Casimir inequalities for a spin-½ Heisenberg strip with three sites, two triangles and two squares per cell

Each cell n ∈ ℤ has spins aₙ, bₙ and cₙ of length ½ (ħ = 1), and

H = Σₙ [aₙ·bₙ + aₙ·cₙ + aₙ·bₙ₊₁ + bₙ·cₙ + bₙ·aₙ₊₁ + cₙ·aₙ₊₁].

Bound the ground-state energy per cell, e, in exact rationals by adding angular momenta.

Bounds and percentage ranges are rounded outwards (lower ends down, upper ends up), but a fraction's decimal after ≈ is rounded to the nearest. The gap and percentages come from the printed bounds.

Averaged over n, let x = ⟨aₙ·bₙ⟩, y = ⟨aₙ·cₙ⟩, z = ⟨aₙ·bₙ₊₁⟩, u = ⟨bₙ·cₙ⟩, v = ⟨bₙ·aₙ₊₁⟩ and w = ⟨cₙ·aₙ₊₁⟩, so that e = x + y + z + u + v + w. A block here is two groups of spins, with one coupling inside each and one between them. The pairs in a group of total length A add up to [A(A + 1) − Σs(s + 1)]/2, and groups of lengths A ≥ B have a scalar product in [−B(A + 1), AB]. A block's lowest level is a linear inequality on the means, and a linear program combines these.

Single bonds give x ≥ −3/4, y ≥ −3/4, z ≥ −3/4, u ≥ −3/4, v ≥ −3/4 and w ≥ −3/4, so e ≥ −3/4 − 3/4 − 3/4 − 3/4 − 3/4 − 3/4 = −9/2 = −4.5.

Blocks of three spins:
- a₁·(b₁ + c₁) ≥ −½×(1 + 1), so x + y ≥ −1 (the last optimum had −3/2).
- a₁·(b₁ + b₂) ≥ −½×(1 + 1), so x + z ≥ −1 (was −3/2).
- a₁·(c₁ + b₂) ≥ −½×(1 + 1), so y + z ≥ −1 (was −3/2).
- (b₁ + c₁ + a₂)² ≥ 3/4 (spin ½ or more) puts its three pairs' sum at or above (3/4 − 3×3/4)/2, so u + v + w ≥ −3/4 (was −9/4).
Then e = (1/2)(x + y) + (1/2)(x + z) + (1/2)(y + z) + (u + v + w) ≥ −1/2 − 1/2 − 1/2 − 3/4 = −9/4 = −2.25. An optimal point is x = −1/2, y = −1/2, z = −1/2, u = 1/4, v = −1/2, w = −1/2.

Blocks of four spins:
- a₁·(b₁ + c₁ + b₂) ≥ −½×(3/2 + 1), so x + y + z ≥ −5/4 (was −3/2).
Then e = (x + y + z) + (u + v + w) ≥ −5/4 − 3/4 = −2. An optimal point is x = −5/12, y = −5/12, z = −5/12, u = 1/12, v = −5/12, w = −5/12. Such blocks of five or six gain nothing in x, y, z, u, v and w alone.

Bring in the uncoupled p = ⟨aₙ·cₙ₊₁⟩, which must cancel in the end:
- With b₂ + c₂ of length 0 or 1, 2 (b₂ + c₂)·(a₁ + a₂ + a₃) + 5 b₂·c₂ is at least 0 − 15/4 = −15/4 or −5 + 5/4 = −15/4, so 2x + 2y + 2z + 5u + 2v + 2w + 2p ≥ −15/4.
- a₂·(b₁ + c₁ + b₂ + c₂ + b₃) ≥ −½×(5/2 + 1), so x + y + z + v + w ≥ −7/4 (was −25/12).
- (a₁ + b₁ + c₁)² ≥ 3/4 (spin ½ or more) puts its three pairs' sum at or above (3/4 − 3×3/4)/2, so x + y + u ≥ −3/4.
- With a₁ + b₂ of length 0 or 1, −2 c₂·(a₁ + b₂) + a₁·b₂ is at least 0 − 3/4 = −3/4 or −1 + 1/4 = −3/4, so z − 2u − 2p ≥ −3/4.
Then e = (1/5)(2x + 2y + 2z + 5u + 2v + 2w + 2p) + (2/5)(x + y + z + v + w) + (1/5)(x + y + u) + (1/5)(z − 2u − 2p) + (1/5)(u + v + w) ≥ −3/4 − 7/10 − 3/20 − 3/20 − 3/20 = −19/10 = −1.9. An optimal point is x = −7/20, y = −1/4, z = −11/20, u = −3/20, v = −7/20, w = −1/4, p = 1/4.

Bring in the uncoupled q = ⟨cₙ·bₙ₊₁⟩ and r = ⟨bₙ·bₙ₊₁⟩, which must cancel in the end:
- With b₁ + c₁ + b₂ of length ½ or 3/2, 3 a₁·(b₁ + c₁ + b₂) + b₁·c₁ + b₁·b₂ + c₁·b₂ is at least −9/4 − 3/4 = −3 or −15/4 + 3/4 = −3, so 3x + 3y + 3z + u + q + r ≥ −3.
- With b₁ + c₁ of length 0 or 1, −2 b₂·(b₁ + c₁) + b₁·c₁ is at least 0 − 3/4 = −3/4 or −1 + 1/4 = −3/4, so u − 2q − 2r ≥ −3/4.
Then e = (2/9)(3x + 3y + 3z + u + q + r) + (1/3)(x + y + z + v + w) + (2/3)(u + v + w) + (1/9)(u − 2q − 2r) ≥ −2/3 − 7/12 − 1/2 − 1/12 = −11/6 ≈ −1.8333. An optimal point is x = −1/4, y = −5/12, z = −5/12, u = −1/12, v = −1/4, w = −5/12, p = 1/12, q = 1/4, r = 1/12.

All two-group blocks of up to six among nine consecutive spins (ordered a₁, b₁, c₁, a₂, …), with 24 unknowns, give e ≥ −1.5926 from 9 inequalities, a separate certificate that is not printed. The uncoupled p, q and r were picked with hindsight, by trying subsets of the means in this program's certificate.

From above, take products of blocks in which two groups at full length are coupled to their least total spin. The projection theorem gives the moments, and a bond between blocks has their product. Periods of 1, 2 and 3 cells were searched.
- Single spins, repeated every cell: point a₁ up and b₁, c₁ down. Then x = −1/4, y = −1/4, z = −1/4, u = 1/4, v = −1/4 and w = −1/4, so e ≤ −1.
- Pairs, repeated every two cells: couple a₁ with b₁ to a singlet, so that ⟨a₁·b₁⟩ = −3/4; likewise c₁ with a₂; likewise b₂ with c₂. Then x = (−3/4 + 0)/2 = −3/8, y = 0, z = 0, u = (0 − 3/4)/2 = −3/8, v = 0 and w = (−3/4 + 0)/2 = −3/8, so e ≤ −9/8 = −1.125.
- Up to four spins, repeated every two cells: couple a₁ + a₂ (spin 1) with b₁ + c₁ (spin 1) to a singlet, so that, for example, ⟨a₁·b₁⟩ = −1/2; couple b₂ with c₂ to a singlet, so that ⟨b₂·c₂⟩ = −3/4. Then x = (−1/2 + 0)/2 = −1/4, y = (−1/2 + 0)/2 = −1/4, z = 0, u = (1/4 − 3/4)/2 = −1/4, v = (−1/2 + 0)/2 = −1/4 and w = (−1/2 + 0)/2 = −1/4, so e ≤ −5/4 = −1.25.

Numerically, locally translation-invariant density matrices on 11 spins certify e ≥ −1.469 (1 s for the best cluster tried), and a matrix-product state of bond dimension 32 certifies e ≤ −1.454 (0.9 s). The gap between the rational bounds −1.5926 (from all two-group blocks) and −5/4 is 0.343, about 24% of |e| ≈ 1.454. By the numerical bounds, the rational lower bound's own error is 36 to 41% of that gap.

The matrix-product state has x = −0.338, y = −0.346, z = −0.345, u = 0.232, v = −0.302, w = −0.356, p = −0.158, q = 0.242 and r = 0.228 (uncertified). Its excess over −11/6 is the sum of each inequality's slack times its multiplier:

inequality | slack | multiplier | product
3x + 3y + 3z + u + q + r ≥ −3 | 0.615 | 2/9 | 0.137
x + y + z + v + w ≥ −7/4 | 0.063 | 1/3 | 0.021
u + v + w ≥ −3/4 | 0.324 | 2/3 | 0.216
u − 2q − 2r ≥ −3/4 | 0.042 | 1/9 | 0.005

These products, from the rounded means, add up to 0.379.

With coupling J on the w bonds, e = x + y + z + u + v + Jw. Keep to coupled pairs. Other blocks then matter too:
- b₂·(a₁ + a₃) ≥ −½×(1 + 1), so z + v ≥ −1.
- a₂·(c₁ + b₂ + c₂ + b₃) ≥ −½×(2 + 1), so x + y + z + w ≥ −3/2.
- a₂·(c₁ + b₂ + b₃) ≥ −½×(3/2 + 1), so x + z + w ≥ −5/4.
- a₂·(c₁ + c₂ + b₃) ≥ −½×(3/2 + 1), so y + z + w ≥ −5/4.
- a₂·(c₁ + b₂) ≥ −½×(1 + 1), so x + w ≥ −1.

J | optimal x, y, z, u, v, w | e ≥
0 to 2 | −1/4, −1/4, −3/4, −1/4, −1/4, −1/4 | −7/4 − (1/4)J
2 to 4 | −1/4, −1/4, −1/4, −1/4, 1/4, −3/4 | −3/4 − (3/4)J